Spin conditions in density-matrix bounds: HAlOH with its H1–O–Al–H2 dihedral at 150°, (5e, 5o)

The model geometry is planar Cs, with these bond lengths in Å: Al–O 1.71; O–H1 0.96; Al–H2 1.61. Angles: H1–O–Al 125°, H2–Al–O 115°. Dihedral: H1–O–Al–H2 180°. From there the two halves turn rigidly about Al–O, until the dihedral H1–O–Al–H2 is 150°. H is the Coulomb Hamiltonian of 5 electrons in the 5 natural orbitals of a doublet CASSCF/cc-pVDZ solution, with 9 inner orbitals kept full. This finite model is defined by its integrals in double precision, and its lower bounds say nothing about the continuum.

Orbitals (main atomic weights; outer means beyond the valence shells):
1: σ(Al–O); O 2p 77%, Al 3p 9%
2: O 2p
3: on Al; Al 3p 49%, Al 3s 39%
4, 5: partly outer O p

The determinant Φ with occupations |22100⟩ and unpaired spins up lies at −317.9530 hartree. E is H's lowest doublet eigenvalue, in millihartree (mEh) from there, and −E will be called the correlation energy. How much does each way of imposing the spin tighten the lower bound, and can the bounds order the doublet and the quartet of this H?

Energy bounds are rounded outwards (lower ones down, upper ones up). The gaps and percentages that follow come from the printed numbers.

⟨H⟩ is linear in the one- and two-electron density matrices (the moments), so its minimum under conditions that every state obeys is a lower bound, here certified in interval arithmetic. The minimizing moments are called the optimum. With annihilators a, occupations n = a†a and their total N, ⟨B†B⟩ ≥ 0 for any linear combination B of monomials aa (D), a†a† (Q) or a†a (G). For aaa (T1) or a†aa (T2), the three-electron terms cancel in ⟨B†B + BB†⟩ ≥ 0. T2′ is ⟨B†B + CC†⟩ ≥ 0, where C is of type a†aa and B adds single annihilators to it.

Full CI (75 doublet functions) gives a state Ψ with the leading weights |22100⟩ 0.979, |11111⟩ 0.0075, |20120⟩ 0.0059, |02102⟩ 0.0044, |11210⟩ 0.0011, |02201⟩ 0.00089 and occupations 1.980, 1.979, 1.001, 0.021, 0.019. Ψ proves E ≤ −49.482 and is numerically exact, so a lower bound's gap to that is its own slack. The lowest quartet (led by |21110⟩ 0.937, |12101⟩ 0.035) is at most 677.472 and the lowest sextet (led by |11111⟩ 1.00) is at most 1547.7.

With only ⟨X(N − 5)⟩ = 0, for X = 1 or a†a, every spin is admitted. ⟨X(S_z − 1/2)⟩ = 0 admits every S ≥ 1/2. ⟨S²⟩ = 3/4 can also be put on spin-averaged moments. One can also fix ⟨S²⟩ together with any S_z of the doublet. In the top component, S_z = 1/2, which is Ψ's and has 3 ↑ and 2 ↓ electrons, ⟨S₋S₊⟩ = 3/4 − 1/2×3/2 = 0, so ⟨XS₊⟩ = 0 as well.

Lower bounds on E, with gaps over the correlation energy:
imposed | moments | DQG | DQG+T1 | DQG+T1+T2′ | seconds | ⟨S²⟩ at DQG
no spin | 190 | −51.76 (4.6%) | −50.128 (1.3%) | −49.620 (0.28%) | 0.04/0.06/0.3 | 0.72
S², averaged | 190 | −51.53 (4.1%) | −50.082 (1.2%) | −49.620 (0.28%) | 0.04/0.06/0.3 | 0.75
S_z = 1/2 alone | 465 | −50.245 (1.5%) | −49.919 (0.88%) | −49.563 (0.16%) | 0.1/0.2/1.4 | 0.75
S², S_z = 1/2, S₊ | 465 | −50.217 (1.5%) | −49.917 (0.88%) | −49.562 (0.16%) | 0.1/0.2/1.5 | 0.75

The top component closes 64% of the averaged DQG gap.

Even in the top component, the DQG optimum violates T1, for example on orbitals 1 [σ(Al–O)], 2 [O 2p] and 4, 5 [partly outer O p]. Take B₁ = a₅↑a₂↓a₁↓ and B₂ = a₄↓a₂↓a₂↑ (braces are anticommutators).
rounded mean of | Ψ | DQG
{B₁†, B₁} = n₁↓n₂↓n₅↑ + (1−n₁↓)(1−n₂↓)(1−n₅↑) = 1 − n₁↓ − n₂↓ − n₅↑ + n₁↓n₂↓ + n₁↓n₅↑ + n₂↓n₅↑ | 0.00303 | 0.00288
{B₂†, B₂} = n₂↑n₂↓n₄↓ + (1−n₂↑)(1−n₂↓)(1−n₄↓) | 0.00025 | −0.00005
{B₁†, B₂} = [n₂↓ + (1−n₂↓)]a†₁↓a†₅↑a₄↓a₂↑ = a†₁↓a†₅↑a₄↓a₂↑ | 0.00080 | 0.00083
The last column's −0.00005 for B₂ is already impossible, and the cross term makes it worse. For B = B₁ − 3B₂, ⟨B†B + BB†⟩ = 0.00288 − 9×0.00005 − 6×0.00083 = −0.00255, against 0.00048 in Ψ. Alone, this 2×2 block gives E ≥ −50.210, closing 1.0% of the gap.

There too, the DQG optimum violates T2, for example on orbitals 1 [σ(Al–O)], 2 [O 2p] and 4, 5 [partly outer O p]. Take B₁ = a†₂↓a₅↑a₂↑ and B₂ = a†₁↓a₄↑a₂↑.
rounded mean of | Ψ | DQG
{B₁†, B₁} = n₂↑(1−n₂↓)n₅↑ + (1−n₂↑)n₂↓(1−n₅↑) = n₂↓ − n₂↑n₂↓ + n₂↑n₅↑ − n₂↓n₅↑ | 0.00562 | 0.00614
{B₂†, B₂} = (1−n₁↓)n₂↑n₄↑ + n₁↓(1−n₂↑)(1−n₄↑) | 0.00024 | 0.00002
{B₁†, B₂} = −[n₂↑ + (1−n₂↑)]a†₁↓a†₅↑a₄↑a₂↓ = −a†₁↓a†₅↑a₄↑a₂↓ | 0.00112 | 0.00123
In the last column the cross term's size exceeds the Cauchy–Schwarz limit √(0.00614×0.00002) = 0.00035. For B = B₁ − 4B₂, ⟨B†B + BB†⟩ = 0.00614 + 16×0.00002 − 8×0.00123 = −0.00338, against 0.00050 in Ψ. Alone, this 2×2 block gives E ≥ −50.209, closing 1.1% of the gap.

With averaged moments, the DQG optimum violates T1, for example on orbitals 3 [on Al] and 5 [partly outer O p]. For B = a₅↑a₃↓a₃↑, {B†, B} = n₃↑n₃↓n₅↑ + (1−n₃↑)(1−n₃↓)(1−n₅↑) = 1 − n₃↑ − n₃↓ − n₅↑ + n₃↑n₃↓ + n₃↑n₅↑ + n₃↓n₅↑ has the mean 0.001 in the averaged Ψ, but −0.002 in that optimum.

The quartet is bounded with averaged moments and ⟨S²⟩ = 15/4. With the top component's bounds and the two trial energies, that encloses its height above the doublet.
conditions | quartet ≥ | at least | at most
DQG | 540.1 | 540.1 − (−49.482) = 589.582 | 677.472 − (−50.217) = 727.689
DQG+T1 | 548.9 | 548.9 − (−49.482) = 598.382 | 677.472 − (−49.917) = 727.389
DQG+T1+T2′ | 548.9 | 548.9 − (−49.482) = 598.382 | 677.472 − (−49.562) = 727.034
DQG proves that the doublet is the lower of the two in these orbitals, and the last rung pins the splitting to a width of 128.652, or 18% of the trial energies' difference.